Closing an energy window from both sides: 8 electrons in 7 orbitals of ScS⁺ at 4.50 Å

ScS⁺, with its nuclei 4.50 Å apart along z. We keep 8 electrons in 7 localized RHF/def2-SVP orbitals, and freeze the other 28. Filled in the mean field: 1 = s(S), 2 = px(S), 3 = py(S), 4 = sd(Sc). Empty: 5 = pz(S), 6 = dyz(Sc), 7 = outer pz(Sc). Outer orbitals lie beyond the valence shells.

H = Σ h_pq E_pq + ½ Σ (pq|rs)(E_pq E_rs − δ_qr E_ps), where E_pq = a_p†a_q + b_p†b_q, and a and b annihilate up and down electrons. Our bounds are for this finite model, defined by these rounded integrals, with h_pq = h_qp, (pq|rs) = (qp|rs) = (rs|pq) and all others zero. Repulsion integrals under 2 were replaced by their mean field. All energies are in millihartree.
h11 = −3451, h22 = −2891, h33 = −2891, h44 = −1565, h55 = −2902, h66 = −1606, h77 = −1360, h14 = −37, h15 = 36, h17 = 54, h36 = 13, h45 = 113, h47 = −170, h57 = −93
(11|11) = 523, (11|22) = 477, (11|33) = 477, (11|44) = 125, (11|55) = 477, (11|66) = 119, (11|77) = 135, (22|22) = 478, (22|33) = 424, (22|44) = 123, (22|55) = 424, (22|66) = 117, (22|77) = 132, (33|33) = 478, (33|44) = 123, (33|55) = 424, (33|66) = 117, (33|77) = 132, (44|44) = 354, (44|55) = 130, (44|66) = 407, (44|77) = 295, (55|55) = 477, (55|66) = 124, (55|77) = 140, (66|66) = 553, (66|77) = 305, (77|77) = 284
(12|12) = 105, (13|13) = 105, (15|15) = 104, (17|17) = 2, (23|23) = 27, (25|25) = 27, (35|35) = 27, (45|45) = 4, (46|46) = 16, (47|47) = 75, (57|57) = 4, (67|67) = 12
(11|14) = 5, (11|15) = −2, (11|17) = −13, (11|36) = −3, (11|45) = −26, (11|47) = 29, (11|57) = 27, (22|14) = 5, (22|17) = −12, (22|36) = −3, (22|45) = −22, (22|47) = 28, (22|57) = 23, (33|14) = 5, (33|17) = −12, (33|36) = −3, (33|45) = −22, (33|47) = 28, (33|57) = 23, (44|14) = −3, (44|15) = −17, (44|36) = 2, (44|45) = 18, (44|57) = −10, (55|14) = 5, (55|15) = 3, (55|17) = −8, (55|36) = −3, (55|45) = −26, (55|47) = 31, (55|57) = 26, (66|14) = −5, (66|15) = −15, (66|36) = 2, (66|45) = 24, (66|47) = −4, (66|57) = −10, (77|14) = −2, (77|15) = −19, (77|45) = 11, (77|47) = 3, (77|57) = −10
(12|27) = −5, (13|37) = −5, (14|15) = −7, (14|47) = 2, (15|17) = 8, (15|45) = 2, (15|47) = −8, (15|57) = 5, (24|25) = −2, (25|27) = 2, (34|35) = −2, (35|37) = 2, (45|47) = −6, (45|57) = −2, (47|57) = 4

We want a narrow window on the energy E of the lowest singlet. Is the lower bound or the trial state more at fault? The variational 2-RDM (two-electron reduced density matrix) lower bound, or bootstrap, is a semidefinite program. Its unknowns are the one- and two-body moments (expectation values), and it minimizes ⟨H⟩ under conditions that the true state meets. The moments that it finds, the minimizer, need not be those of any state. They can be taken real, and averaged over spin rotations and the changes of orbitals' signs that leave H unchanged. We start with the sum rules ⟨N⟩ = 8, ⟨E_pq N⟩ = 8⟨E_pq⟩ and ⟨S²⟩ = 0, and with ⟨O†O⟩ ≥ 0 for every O that removes two electrons (the P condition), adds two (Q) or moves one (G). At each step we try further conditions, going on to larger ones, up to a limit, if none gains much. We shortlist them by their results, and from that list keep the cheapest that gains at least two thirds as much as the best. We then try some larger trial states, and take the smallest that would gain more than that condition did. As if full CI were out of reach, we allow at most 416 coefficients.

For orbital 1, say, α1 = a1†a1, β1 = b1†b1, α1′ = 1 − α1, n1 = E11, m1 = 2 − n1, q1 = n1 − 1, S1 is its spin, and z1 and s1 project on zero and single occupation. A configuration lists the number of electrons in each orbital. The upper bound comes from a cheap configuration-interaction (CI) trial state, here CI in the configurations 2111210, 2112110, 2111111, 1112210, 1111211, 2110211, 2121200 and 2110112, at −13366.097. Its main configurations, with their weights rounded down, are 2111210 98.0%, 2112110 1.4%, 2111111 0.21%, 2110211 0.15%, 1112210 0.05%. We start from the minimizer's likeliest configuration, and add others, now and later, in order of their gains in perturbation theory. Numbers are computed in floating point unless they are called proved. Proved bounds are rounded outwards. Unproved energies and gains can be off by 1 in their last digit, as we round them so that they add up. Working uses the printed numbers, an expectation value given without working uses the unrounded moments, and a 0 may be a small number rounded.

Step 1. P, Q and G give −13368.405, which leaves a gap of 2.308. We show a few of the moments, rounded, in units of 10⁻⁴. We mostly pick ones that differ a lot from the trial state's, or that a test below depends on.
moment | meaning | trial state | minimizer
q5 | excess electrons in pz(S) | 9829 | 4612
s5 | pz(S) singly occupied | 171 | 5208
z2 | px(S) empty | 0 | 1
m2m3 | holes in px(S) times holes in py(S) | 9999 | 4164
S4·S5 | spin correlation of sd(Sc) and pz(S) | −11 | −3255
E54 | an electron from sd(Sc) to pz(S) | −1229 | −2013
E63 | an electron from py(S) to dyz(Sc) | 144 | 6
Against the trial state, the minimizer changes the terms of H that move no electrons by +5.83. Among the others, it saves most on moving an electron from sd(Sc) to pz(S) (−6.51).

Erdahl's T1 condition is ⟨O†O + OO†⟩ ≥ 0 for any sum O of products of three annihilators. The three-body terms cancel. T2 is like T1, but for products of a creator followed by two annihilators. The negative eigenvalues of the whole T1 matrix, over spin orbitals, add up to −3829 in those units, with most weight on products of the orbitals 566 (20%), 466 (16%), 446 (12%) and 456 (11%). Those of T2 add up to −24995, led by 3†46 (5%), 4†35 (4%), 3†66 (4%) and 5†46 (4%).

To find the numbered tests, we scan thousands of simple inequalities at the minimizer, and pick a few that it breaks, favouring short ones with a large estimated gain.

(1) X = α2′ + β2′ + α3′ + β3′ − α5 takes integer values, so X(X − 1) ≥ 0.
⟨½X(X − 1)⟩ = ⟨α5 + α2′β2′ + α2′α3′ + β2′α3′ + α2′β3′ + β2′β3′ − α2′α5 − β2′α5 + α3′β3′ − α3′α5 − β3′α5⟩ = 7306 + 1 + 1388 + 694 + 694 + 1388 − 2607 − 2919 + 1 − 2762 − 3307 = −123, which is impossible. The trial state gives 85.

(2) X = m2 + m3 − 1, or 3 less the electrons in px(S) and py(S), takes integer values, so X² ≥ X.
⟨X⟩ = ⟨m2 + m3 − 1⟩ = 6528 + 7815 − 10000 = 4343
⟨X²⟩ = ⟨1 − m2 − m3 + 2 z2 + 2 z3 + 2 m2m3⟩ = 10000 − 6528 − 7815 + 2(1) + 2(1) + 2(4164) = 3989
⟨½X(X − 1)⟩ = ½(3989) − ½(4343) = −177, which is impossible. The trial state gives 0.

Braces limit O to some orbitals. We can ask that a few orbitals have a positive reduced density matrix, with only the electron numbers and spins that the other orbitals can complete. Its higher moments are new unknowns, shared with any other condition on those orbitals.
A condition's cost is its number of Lagrange multipliers: one for an equation or inequality, and r(r + 1)/2 for each spin block with r rows, which makes 3724 for P, Q and G. Its least eigenvalue is that of its matrix at the current minimizer, in the moments' units, with a row for each distinct product of operators. Its gain is the rise in the bound when we add it and solve again. A density matrix has a row for each allowed state. Higher moments are chosen to make the least eigenvalue as large as possible, even where kept conditions share them.
To search for good orbitals for a type of condition, we estimate the gains of many choices, solve with up to three of the most promising, and list the best. Other candidates may just take the orbitals of a numbered test. In all we solve with 9 conditions, and list 5.
condition | cost | least eigenvalue | gain
(2) for every choice of orbitals | 21 | – | 0.108
T1 on {4,5,6} | 37 | −311 | 0.920
density matrix of {4,5,6} | 105 | −26 | 1.557
density matrix of {2,3,5} | 105 | −5.6 | 0.181
T1 on {4,5,6,7} | 220 | −311 | 0.952
We keep the density matrix of {4,5,6}, and the gap falls to 0.751.

We can also lower the upper bound. The trial state has 21 coefficients, one for each spin-adapted configuration, and we try some with more.
trial state | coefficients | fall in energy
the same CI with 2111012 and 2112011 added | 25 | 0.029
CI with no singly occupied orbital (DOCI) | 35 | −82.113
the same CI with 2111012, 2112011, 2101220, 1112111, 0111212, 2121101, 1110212 and 2122100 added | 38 | 0.054
multireference CISD (up to two electrons moved from 2111210 or 2112110) | 290 | 0.057
The condition gained more, so the trial state stays.

Step 2.
moment | meaning | trial state | minimizer
q5 | excess electrons in pz(S) | 9829 | 4812
s5 | pz(S) singly occupied | 171 | 4919
m2m3 | holes in px(S) times holes in py(S) | 9999 | 4981
E54 | an electron from sd(Sc) to pz(S) | −1229 | −1608
E43E65 | electrons from py(S) to sd(Sc) and from pz(S) to dyz(Sc) | 0 | −4249

The negative eigenvalues of T1 add up to −3105, led by 466 (28%), 446 (22%), 566 (9%) and 346 (9%). Those of T2 add up to −23205, led by 4†35 (5%), 3†46 (5%), 6†46 (4%) and 3†44 (4%).

(3) X = m2 + m3 − q6 − 1, or 4 less the electrons in px(S), py(S) and dyz(Sc), takes integer values, so X² ≥ X.
⟨X⟩ = ⟨m2 + m3 − q6 − 1⟩ = 7905 + 7110 − (−16) − 10000 = 5031
⟨X²⟩ = ⟨2 − m2 − m3 + 2 q6 + 2 z2 + 2 z3 − s6 + 2 m2m3 − 2 m2q6 − 2 m3q6⟩ = 20000 − 7905 − 7110 + 2(−16) + 2(1) + 2(2) − 9983 + 2(4981) − 2(−127) − 2(109) = 4974
⟨½X(X − 1)⟩ = ½(4974) − ½(5031) = −28.5, which is impossible. The trial state gives 0.

(4) This tests the amplitude for moving two electrons from py(S) and pz(S) to sd(Sc) and dyz(Sc) with the T2 operators u = b5†a6b6 and v = a4†a3a6, writing (u,v) for ⟨u†v + vu†⟩.
(u,u) = ⟨β5′α6β6 + β5α6′β6′⟩ = ⟨β5 − β5α6 − β5β6 + α6β6⟩ = 7406 − 4465 − 2931 + 0 = 10
(v,v) = ⟨α3α4′α6 + α3′α4α6′⟩ = ⟨α6 + α3′α4 − α3′α6 − α4α6⟩ = 4992 + 3164 − 2735 − 3349 = 2072
(u,v) = ⟨−a4†b6†b5a3⟩ = 715
For O = 4u − v, (O,O) = 16(10) + 2072 − 8(715) = −3488, which is impossible. The trial state gives 1649.

Three sets in braces give the orbitals for each of O's three factors. Doublet or quartet limits O to that spin.
We solve with 9 conditions, and list 7.
condition | cost | least eigenvalue | gain
(3) alone | 1 | – | 0.017
(4) with any coefficients | 3 | −213 | 0.098
doublet T1 on {6}{3,4}{5,6} | 21 | −462 | 0.134
T1 on {6}{3,4}{5,6} | 24 | −462 | 0.134
T2 on {3,4,5}†{6}{4,5,6} | 141 | −483 | 0.173
T1 on {4,5,6,7} | 220 | −8.0 | 0.019
T1 on {3,4,5,6,7} | 875 | −552 | 0.290
The last addition has cut the gain of T1 on {4,5,6,7} from 0.952 to 0.019. We keep T1 on {3,4,5,6,7}, and the gap falls to 0.461.

trial state | coefficients | fall in energy
the same CI with 2111012 and 2112011 added | 25 | 0.029
CISD (up to two electrons moved from 2111210) | 229 | 0.057
CI with at most two singly occupied orbitals | 245 | −80.655
multireference CISD (up to two electrons moved from 2111210, 2112110 or 2111111) | 371 | 0.057
The condition gained more, so the trial state stays.

Step 3. The unit is now 10⁻⁵.
moment | meaning | trial state | minimizer
q5 | excess electrons in pz(S) | 98293 | 68024
s5 | pz(S) singly occupied | 1707 | 30345
m2m3 | holes in px(S) times holes in py(S) | 99986 | 69670
S4·S5 | spin correlation of sd(Sc) and pz(S) | −111 | −15434
E54 | an electron from sd(Sc) to pz(S) | −12288 | −14963
Against the trial state, the minimizer changes the terms of H that move no electrons by +2.84. Among the others, it saves most on moving an electron from sd(Sc) to pz(S) (−2.28).

The negative eigenvalues of T1 add up to −446, led by 445 (24%), 147 (13%), 157 (12%) and 456 (11%). Those of T2 add up to −3322, led by 3†66 (12%), 4†66 (9%), 6†46 (8%) and 6†36 (7%).

(5) X = m2 + m3 − m1 − 1 takes integer values, so X² ≥ X.
⟨X⟩ = ⟨m2 + m3 − m1 − 1⟩ = 73654 + 96216 − 118 − 100000 = 69752
⟨X²⟩ = ⟨1 + 3 m1 − m2 − m3 + 2 z1 + 2 z2 + 2 z3 − 2 m1m2 − 2 m1m3 + 2 m2m3⟩ = 100000 + 3(118) − 73654 − 96216 + 2(11) + 2(4) + 2(2) − 2(73) − 2(84) + 2(69670) = 69544
⟨½X(X − 1)⟩ = ½(69544) − ½(69752) = −104, which is impossible. The trial state gives 0.

(6) X = α4 + β4 + α5 + β5 + α7 − 2 takes integer values, so X(X − 1) ≥ 0.
⟨½X(X − 1)⟩ = ⟨3 − 2 α4 − 2 β4 − 2 α5 − 2 β5 − 2 α7 + α4β4 + α4α5 + β4α5 + α4β5 + β4β5 + α4α7 + β4α7 + α5β5 + α5α7 + β5α7⟩ = 300000 − 2(50791) − 2(50791) − 2(84012) − 2(84012) − 2(287) + 1887 + 36987 + 47276 + 47276 + 36987 + 101 + 57 + 68840 + 102 + 198 = −75, which is impossible. The trial state gives 60. Mixing in 75/135 ≈ 56% of the trial state would repair it, so alone it can close at most that much of the gap.

We solve with 23 conditions, and list 9. From a long list like this one we also drop some at random, but never the best of all.
condition | cost | least eigenvalue | gain
(6) alone | 1 | – | 0.003
(5) for every choice of orbitals | 105 | – | 0.007
density matrix of {1,2,3} | 105 | −6.1 | 0.019
(6) for every choice of orbitals | 105 | – | 0.003
T2 on {3,4,5}†{6}{4,5,6} | 141 | −14 | 0.000
doublet T1 on {1,4,5,7} | 210 | −56 | 0.063
density matrix of {4,5,6,7} | 902 | −1.2 | 0.150
density matrices of {1,4,5,7} and {4,5,6,7} | 1804 | −1.7 | 0.260
T1 on {1,3,4,5,6,7} | 2695 | −57 | 0.068
We keep the density matrices of {1,4,5,7} and {4,5,6,7}, and the gap falls to 0.201.

trial state | coefficients | fall in energy
the same CI with 2111012 and 2112011 added | 25 | 0.029
the same CI with 2111012, 2112011, 2101220, 1112111, 0111212, 2121101, 1110212 and 2122100 added | 38 | 0.054
CISD (up to two electrons moved from 2111210) | 229 | 0.057
multireference CISD (up to two electrons moved from 2111210, 2112110 or 2111111) | 371 | 0.057
The condition gained more, so the trial state stays.

We stop here, as the gap is under 0.3.

T2′ extends T2 by letting each of its two squares add its own single annihilators, on any of the same orbitals, to O.
These three additions cost 2784. Leaving out each addition in turn would lose 0.000, 0.213 and 0.260. So the density matrix of {4,5,6} could now be dropped. For comparison, with the last trial state, P, Q and G would leave 1.052 with all of T1 at a cost of 6958, or 0.797 with all of T2′ at a cost of 74781.

For the conditions that we kept, the Lagrange multipliers write H as a constant plus terms with nonnegative expectation values (a sum-of-squares certificate, too long to print). Rounding them and the trial state, checking in exact arithmetic and rounding the result outwards proves −13366.299 ≤ E ≤ −13366.096.
Evaluating the certificate in the trial state shows where the remaining gap is, rounded so as to add up: 0.006 in P, 0.007 in Q, 0.073 in G, 0.011 in the density matrix of {4,5,6}, 0.023 in T1 on {3,4,5,6,7} and 0.081 in the density matrices of {1,4,5,7} and {4,5,6,7}. Full CI, which is affordable here, gives −13366.154, so 0.057 of the gap is the trial state's own error.